Effective mass along ∇y from the ground state's density, in an orthorhombic lattice with space group Pnc2

In the infinite continuum, H = −∇² + (∇²√ρ)/√ρ has ground state √ρ, where

ρ = 1 + 0.1 C₁ + 0.5 C₂ + 0.25 C₃ + 0.4 C₄
C₁ = cos x
C₂ = sin x sin y
C₃ = cos y cos z
C₄ = cos x cos y sin z

The coordinates are the phases of the reciprocal basis vectors, in which ∇² = ∂x² + 0.75∂y² + 1.25∂z². For small k along ∇y the lowest band is φ|k|². Bound φ = m/m*, which is also a mean-field condensate's superfluid fraction at this density.

Bounds are rounded outwards (lower ones down, upper ones up). Percentages come from the printed numbers.

For periodic u, the state √ρ exp(iκ(y + u)) has energy κ²J, where J = ⟨ρ|∇(y + u)|²⟩ is a mean over the cell. The best u is exact to order κ², so φ = min J/0.75. Subdividing the cell proves 0.41 ≤ ρ ≤ 1.59, so φ ≥ 0.41. By Cauchy–Schwarz, any conserved current also gives a lower bound. A uniform one gives φ ≥ 1/⟨1/ρ⟩ ≥ 0.88, and straight streamlines (Leggett) the mean of each line's harmonic mean, φ ≥ 0.89. At fixed y, ρ averages to 1, so no u(y) improves on φ ≤ 1.

Any u has a residual r = ∇·ρ∇(y + u), and correcting it would lower J by exactly ⟨r (−∇·ρ∇)⁻¹ r⟩. Replacing ρ there by its extremes puts the minimum between J − R/0.41 and J − R/1.59, where R = ⟨r (−∇²)⁻¹ r⟩. These 16 waves are needed, with −∇²f = tf:

wave | t | mean square
f₁ = sin x cos y | 1.75 | 1/4
f₂ = sin y cos z | 2 | 1/4
f₃ = cos x sin y sin z | 3 | 1/8
f₄ = sin y sin z | 2 | 1/4
f₅ = sin x cos z | 2.25 | 1/4
f₆ = cos x sin y cos z | 3 | 1/8
f₇ = sin 2y | 3 | 1/2
f₈ = sin 2x cos y | 4.75 | 1/4
f₉ = sin 2x sin z | 5.25 | 1/4
f₁₀ = sin x cos 2y cos z | 5.25 | 1/8
f₁₁ = cos 2x sin y sin z | 6 | 1/8
f₁₂ = cos 2x sin 2y | 7 | 1/4
f₁₃ = sin 2y cos 2z | 8 | 1/4
f₁₄ = sin 2x cos 2y sin z | 8.25 | 1/8
f₁₅ = cos x sin 2y sin 2z | 9 | 1/8
f₁₆ = cos 2x sin 2y cos 2z | 12 | 1/8

∇y·∇C₁ = 0, ∇y·∇C₂ = 0.75 f₁, ∇y·∇C₃ = −0.75 f₂ and ∇y·∇C₄ = −0.75 f₃. So u = 0 has r = 0.375 f₁ − 0.1875 f₂ − 0.3 f₃ and R = 0.375²×(1/4)/1.75 + 0.1875²×(1/4)/2 + 0.3²×(1/8)/3 ≈ 0.02823, giving 0.908 ≤ φ ≤ 0.977. Next vary u in f₁, f₂ and f₃.

−∇·(C₁∇f₁) = (11/8) f₈
−∇·(C₂∇f₁) = (3/8) f₇ − (7/8) f₁₂
−∇·(C₃∇f₁) = (1/2) f₅ + (5/4) f₁₀
−∇·(C₄∇f₁) = (1/2) f₉ + (7/8) f₁₄
−∇·(C₁∇f₂) = 2 f₆
−∇·(C₂∇f₂) = (5/8) f₅ − (11/8) f₁₀
−∇·(C₃∇f₂) = (3/8) f₇ + f₁₃
−∇·(C₄∇f₂) = f₁₅
−∇·(C₁∇f₃) = f₄ + 2 f₁₁
−∇·(C₂∇f₃) = (13/16) f₉ − (19/16) f₁₄
−∇·(C₃∇f₃) = (5/4) f₁₅
−∇·(C₄∇f₃) = (3/16) f₇ + (7/16) f₁₂ − (1/2) f₁₃ − (3/4) f₁₆

With coefficients c₁, c₂ and c₃, J = 0.75 − 0.1875 c₁ + 0.09375 c₂ + 0.075 c₃ + 0.4375 c₁² + 0.5 c₂² + 0.375 c₃². Near its minimum, u = 0.21 f₁ − 0.09 f₂ − 0.1 f₃ has J ≈ 0.72178 and
r = 0.0075 f₁ − 0.0075 f₂ + 0.01 f₄ + 0.001875 f₅ + 0.018 f₆ − 0.0234375 f₇ − 0.028875 f₈ − 0.001375 f₉ − 0.1275 f₁₀ + 0.02 f₁₁ + 0.109375 f₁₂ + 0.0025 f₁₃ − 0.132875 f₁₄ + 0.06725 f₁₅ − 0.03 f₁₆.
Then R ≈ 0.00134 (its largest parts being 32% from f₁₂, 29% from f₁₀ and 20% from f₁₄), so 0.9580 ≤ φ ≤ 0.9613. The best u has the symmetry of ∇y·∇ρ, and all such waves up to a cutoff give:

symmetrized waves in u | J/0.75 ≤ | φ ≥ | φ ≤ | width/(1 − φ) | time
8 with t ≤ 3 | 0.9622 | 0.9580 | 0.9612 | 8.1% | 0.9 ms
18 with t ≤ 6.75 | 0.9616 | 0.9588 | 0.9609 | 5.3% | 0.9 ms
46 with t ≤ 12 | 0.96035 | 0.96017 | 0.96031 | 0.35% | 1 ms
107 with t ≤ 21 | 0.960273 | 0.960255 | 0.960269 | 0.035% | 2 ms
240 with t ≤ 36.75 | 0.96026498 | 0.96026400 | 0.96026473 | 0.0018% | 4 ms

So 1.04137949 ≤ m*/m ≤ 1.04138029. Second order in ρ − 1 gives 1 − 0.02823/0.75, which is provably too high, by about 5.3% of 1 − φ. Along ∇x, φ lies in [0.9498, 0.9499], so that direction is heavier. Along ∇z, φ lies in [0.9809, 0.9810], so that direction is lighter.

Changing the modulation gives:

ρ | second order | certified φ
1 + 0.05 C₁ + 0.25 C₂ + 0.125 C₃ + 0.2 C₄ | 0.9906 | [0.9904, 0.9905]
1 + 0.5 C₂ + 0.25 C₃ + 0.4 C₄ | 0.9624 | [0.9604, 0.9605]
1 + 0.1 C₁ + 0.25 C₃ + 0.4 C₄ | 0.9891 | [0.9889, 0.9890]
1 + 0.1 C₁ + 0.5 C₂ + 0.4 C₄ | 0.9682 | [0.9667, 0.9668]
1 + 0.1 C₁ + 0.5 C₂ + 0.25 C₃ | 0.9674 | [0.9659, 0.9660]